Ising dimerized zigzag chain, with J₁, J₂, J₃, J₄, J₅ and h

Each cell of an infinite dimerized zigzag chain has spins a and b, each ±1. A prime marks a spin of the previous cell, and a double prime one of the cell before that. The energy is the sum over cells of w = J₁ab + J₂ab′ + J₃(aa′ + bb′) + J₄ba′ + J₅(aa″ + bb″) − h(a + b). Bound the least energy per cell, E₀, over all sequences, for (J₁, J₂, J₃, J₄, J₅, h) = (2, 1, −2, 2, 2, 2), (2, 1, 2, −1, 2, 1) and (1, −1, 1, 1, 1, 1).

Write a cell (a, b) as U = ++, X = +−, Y = −+ or D = −−. A sequence is a walk v → v′ on 16 states, the last two cells, and w(x) is the cost of appending x. For any function u, u(v′) − u(v) telescopes, so E₀ ≥ min [w + u(v′) − u(v)] over all steps. Any cycle's mean cost is an upper bound, and the best u reaches the minimum mean cycle.

For (2, 1, −2, 2, 2, 2), no step is cheaper than appending Y to XY, so E₀ ≥ −2 − 1 − 4 − 2 − 4 = −13. Howard's policy iteration chooses one step p from each state, at first the cheapest. It keeps the best cycle, reroutes the states that miss it, and solves u(v) = w − (cycle mean) + u(v′) along p. The next round takes the steps of least w + u(v′). The table gives each round's p, after rerouting, and its u.

v | w(U) | w(X) | w(Y) | w(D) | p₁ | u₁ | p₂ | u₂ | p₃ | u₃ | p₄ | u₄ | p₅ | u₅
UU | 1 | −3 | −1 | 3 | X | −2 | Y | 8/3 | Y | 24/5 | X | 16/5 | X | 16/5
UX | 3 | −9 | 5 | 1 | X | −4 | X | 0 | X | 0 | X | 0 | X | 0
UY | 1 | 5 | −9 | 3 | Y | −8 | Y | −2 | Y | −2/5 | Y | −2/5 | Y | −2/5
UD | 3 | −1 | −3 | 1 | Y | −6 | Y | 0 | Y | 8/5 | Y | 8/5 | Y | 8/5
XU | −3 | 1 | −5 | 7 | Y | −8 | Y | −4/3 | Y | 4/5 | Y | 4/5 | Y | 4/5
XX | −1 | −5 | 1 | 5 | X | 0 | U | 10/3 | Y | 14/5 | Y | 14/5 | Y | 14/5
XY | −3 | 9 | −13 | 7 | U | −4 | Y | −6 | Y | −22/5 | Y | −22/5 | Y | −22/5
XD | −1 | 3 | −7 | 5 | Y | −10 | Y | −4 | Y | −12/5 | Y | −12/5 | Y | −12/5
YU | −3 | −7 | 3 | 7 | X | −6 | X | −4/3 | X | −4/5 | X | −4/5 | X | −4/5
YX | −1 | −13 | 9 | 5 | X | −8 | X | −4 | X | −4 | X | −4 | X | −4
YY | −3 | 1 | −5 | 7 | U | −4 | U | 4/3 | U | 12/5 | U | 12/5 | U | 12/5
YD | −1 | −5 | 1 | 5 | X | −4 | X | 0 | X | 16/5 | X | 6/5 | X | 6/5
DU | −7 | −3 | −1 | 11 | U | −4 | U | 4/3 | U | 4 | X | 16/5 | U | 12/5
DX | −5 | −9 | 5 | 9 | X | −4 | U | −2/3 | U | 2 | X | 0 | X | 0
DY | −7 | 5 | −9 | 11 | U | −8 | U | −8/3 | U | −8/5 | U | −8/5 | U | −8/5
DD | −5 | −1 | −3 | 9 | U | −4 | Y | 0 | Y | 8/5 | Y | 8/5 | Y | 8/5

Gaps are relative to the full range of the energy per cell, from the minimum to the maximum mean cycle, 76/5.
Round 1: repeating (X) gives E₀ ≤ −5. The worst step, XY → YY, gives E₀ ≥ −13 − 4 + 4 = −13, a gap of 53%.
Round 2: repeating (XUYYUX) gives E₀ ≤ −17/3. The worst step, XX → XY, gives E₀ ≥ 1 − 6 − 10/3 = −25/3, a gap of 18%.
Round 3: repeating (XYYUX) gives E₀ ≤ −31/5. The worst step, DX → XX, gives E₀ ≥ −9 + 14/5 − 2 = −41/5, a gap of 13%.
Round 4: repeating (XYYUX) gives E₀ ≤ −31/5. The worst step, DU → UU, gives E₀ ≥ −7 + 16/5 − 16/5 = −7, a gap of 5.3%.
Round 5: repeating (XYYUX) gives E₀ ≤ −31/5. Take u = u₅. Then no excess Δ = w + u(v′) − u(v) + 31/5 is negative:

v | u | Δ(U) | Δ(X) | Δ(Y) | Δ(D)
UU | 16/5 | 36/5 | 0 | 8/5 | 38/5
UX | 0 | 10 | 0 | 34/5 | 24/5
UY | −2/5 | 34/5 | 38/5 | 0 | 54/5
UD | 8/5 | 10 | 18/5 | 0 | 36/5
XU | 4/5 | 28/5 | 32/5 | 0 | 14
XX | 14/5 | 16/5 | 6/5 | 0 | 6
XY | −22/5 | 34/5 | 78/5 | 0 | 94/5
XD | −12/5 | 10 | 58/5 | 0 | 76/5
YU | −4/5 | 36/5 | 0 | 48/5 | 78/5
YX | −4 | 10 | 0 | 74/5 | 64/5
YY | 12/5 | 0 | 4/5 | 6/5 | 12
YD | 6/5 | 32/5 | 0 | 22/5 | 58/5
DU | 12/5 | 0 | 4/5 | 12/5 | 82/5
DX | 0 | 2 | 0 | 34/5 | 64/5
DY | −8/5 | 0 | 44/5 | 6/5 | 20
DD | 8/5 | 2 | 18/5 | 0 | 76/5

Δ vanishes along YY → YU → UX → XX → XY → YY, which repeats (UXXYY), so E₀ = (J₂ + 2J₃ − 3J₁ − 3J₄ − 6J₅ − 2h)/5 = −31/5. No other cycle ties. A cheapest fault, …(UXXYY) XXYY (UXXYY)…, pays 4/5 on YY → YX. Now vary J₃ alone. As E₀ is concave, certificates at the crossings and limits (not shown) prove the whole table.

a ground state | E₀ | range
(X) | 2J₃ − 1 | J₃ ≤ −11/4
(UXXYY) | (2J₃ − 27)/5 | −11/4 ≤ J₃ ≤ −3/2
(XXYY) | −6 | −3/2 ≤ J₃ ≤ 9/2
(UD) | 3 − 2J₃ | J₃ ≥ 9/2

For (2, 1, 2, −1, 2, 1), no step is cheaper than appending Y to XX, so E₀ ≥ −2 + 1 − 4 − 1 − 4 = −10.

v | w(U) | w(X) | w(Y) | w(D) | p₁ | u₁ | p₂ | u₂ | p₃ | u₃
UU | 8 | 0 | −4 | −4 | Y | 4/3 | D | 2 | D | 2
UX | 2 | 2 | −6 | 2 | Y | 10/3 | Y | 2 | Y | 2
UY | 6 | −6 | 2 | −2 | X | 0 | D | 0 | D | 0
UD | 0 | −4 | 0 | 4 | X | −2 | X | 0 | X | 0
XU | 4 | 4 | −8 | 0 | Y | −8/3 | Y | −2 | Y | −2
XX | −2 | 6 | −10 | 6 | Y | −2/3 | Y | −2 | Y | −2
XY | 2 | −2 | −2 | 2 | X | 4 | Y | 2 | Y | 2
XD | −4 | 0 | −4 | 8 | U | 8/3 | Y | 4 | Y | 4
YU | 4 | −4 | 0 | 0 | X | 14/3 | D | 6 | X | 4
YX | −2 | −2 | −2 | 6 | U | 2/3 | U | 2 | U | 2
YY | 2 | −10 | 6 | 2 | X | −4 | X | −2 | X | −2
YD | −4 | −8 | 4 | 8 | X | −6 | X | −4 | X | −4
DU | 0 | 0 | −4 | 4 | Y | 4/3 | Y | 2 | Y | 2
DX | −6 | 2 | −6 | 10 | U | −10/3 | U | −2 | U | −2
DY | −2 | −6 | 2 | 6 | X | 0 | X | 2 | X | 2
DD | −8 | −4 | 0 | 12 | U | −4/3 | X | 0 | X | 0

Gaps are relative to the full range, 18.
Round 1: repeating (XUY) gives E₀ ≤ −16/3. The worst step, XY → YY, gives E₀ ≥ −2 − 4 − 4 = −10, a gap of 26%.
Round 2: repeating (DXUY) gives E₀ ≤ −6. The worst step, YU → UX, gives E₀ ≥ −4 + 2 − 6 = −8, a gap of 11%.
Round 3: repeating (DXUY) gives E₀ ≤ −6. Take u = u₃. Then no excess Δ = w + u(v′) − u(v) + 6 is negative:

v | u | Δ(U) | Δ(X) | Δ(Y) | Δ(D)
UU | 2 | 14 | 6 | 0 | 0
UX | 2 | 4 | 4 | 0 | 10
UY | 0 | 16 | 2 | 6 | 0
UD | 0 | 8 | 0 | 8 | 10
XU | −2 | 14 | 14 | 0 | 8
XX | −2 | 4 | 12 | 0 | 18
XY | 2 | 10 | 4 | 0 | 2
XD | 4 | 0 | 0 | 0 | 10
YU | 4 | 8 | 0 | 2 | 2
YX | 2 | 0 | 0 | 4 | 14
YY | −2 | 14 | 0 | 12 | 6
YD | −4 | 8 | 0 | 16 | 18
DU | 2 | 6 | 6 | 0 | 8
DX | −2 | 0 | 8 | 4 | 22
DY | 2 | 6 | 0 | 4 | 6
DD | 0 | 0 | 0 | 8 | 18

Δ vanishes along DX → XU → UY → YD → DX, which repeats (UYDX), so E₀ = J₄ − J₂ − 2J₅ = −6. The only other such cycle, (XXYY), shares no state with it, so there is no residual entropy. Now vary J₃ alone.

a ground state | E₀ | range
(X) | 2 + 2J₃ | J₃ ≤ −17/4
(UYYXX) | (2J₃ − 24)/5 | −17/4 ≤ J₃ ≤ −3
(UYDX) | −6 | −3 ≤ J₃ ≤ 3
(UYX) | (−12 − 2J₃)/3 | 3 ≤ J₃ ≤ 9/2
(XY) | 2 − 2J₃ | J₃ ≥ 9/2

For (1, −1, 1, 1, 1, 1), no step is cheaper than appending Y to XX, so E₀ ≥ −1 − 1 − 2 + 1 − 2 = −5.

v | w(U) | w(X) | w(Y) | w(D) | p₁ | u₁ | p₂ | u₂ | p₃ | u₃
UU | 3 | −3 | 1 | −1 | X | 2/3 | X | 1 | X | 1
UX | 3 | 1 | −3 | −1 | Y | 0 | D | 0 | D | 0
UY | −1 | −3 | 1 | 3 | X | 4/3 | X | 3 | U | 2
UD | −1 | 1 | −3 | 3 | Y | −2 | Y | −1 | Y | −1
XU | 1 | −1 | −1 | 1 | X | 8/3 | X | 3 | X | 3
XX | 1 | 3 | −5 | 1 | Y | −2 | Y | −1 | Y | −1
XY | −3 | −1 | −1 | 5 | U | −2/3 | U | 0 | U | 0
XD | −3 | 3 | −5 | 5 | Y | −4 | Y | −3 | Y | −3
YU | 1 | −5 | 3 | 1 | X | −4/3 | X | −1 | X | −1
YX | 1 | −1 | −1 | 1 | X | 2/3 | X | 2 | X | 2
YY | −3 | −5 | 3 | 5 | X | −2/3 | X | 1 | U | 0
YD | −3 | −1 | −1 | 5 | U | 4/3 | Y | 1 | Y | 1
DU | −1 | −3 | 1 | 3 | X | 2/3 | X | 1 | X | 1
DX | −1 | 1 | −3 | 3 | Y | 0 | Y | 1 | Y | 1
DY | −5 | −3 | 1 | 7 | U | −8/3 | U | −2 | U | −2
DD | −5 | 1 | −3 | 7 | U | −2/3 | Y | −1 | Y | −1

Gaps are relative to the full range, 11.
Round 1: repeating (YUX) gives E₀ ≤ −11/3. A worst step, UX → XD, gives E₀ ≥ −1 − 4 = −5, a gap of 12%.
Round 2: repeating (DYUX) gives E₀ ≤ −4. A worst step, UY → YU, gives E₀ ≥ −1 − 1 − 3 = −5, a gap of 9.1%.
Round 3: repeating (DYUX) gives E₀ ≤ −4. Take u = u₃. Then no excess Δ = w + u(v′) − u(v) + 4 is negative:

v | u | Δ(U) | Δ(X) | Δ(Y) | Δ(D)
UU | 1 | 7 | 0 | 6 | 1
UX | 0 | 10 | 4 | 1 | 0
UY | 2 | 0 | 1 | 3 | 6
UD | −1 | 5 | 7 | 0 | 7
XU | 3 | 3 | 0 | 2 | 1
XX | −1 | 9 | 7 | 0 | 3
XY | 0 | 0 | 5 | 3 | 10
XD | −3 | 5 | 11 | 0 | 11
YU | −1 | 7 | 0 | 10 | 5
YX | 2 | 6 | 0 | 1 | 0
YY | 0 | 0 | 1 | 7 | 10
YD | 1 | 1 | 3 | 0 | 7
DU | 1 | 3 | 0 | 6 | 5
DX | 1 | 5 | 3 | 0 | 3
DY | −2 | 0 | 5 | 7 | 14
DD | −1 | 1 | 7 | 0 | 11

Δ vanishes along DY → YU → UX → XD → DY, which repeats (UXDY), so E₀ = J₂ − J₄ − 2J₅ = −4. No other cycle ties. A cheapest fault, …(UXDY) UXYUXDY (UXDY)…, pays 1 on UX → XY. Now vary h ≥ 0 alone.

a ground state | E₀ | range
(UXDY) | −4 | 0 ≤ h ≤ 3/2
(UXY) | (−9 − 2h)/3 | 3/2 ≤ h ≤ 6
(U) | 5 − 2h | h ≥ 6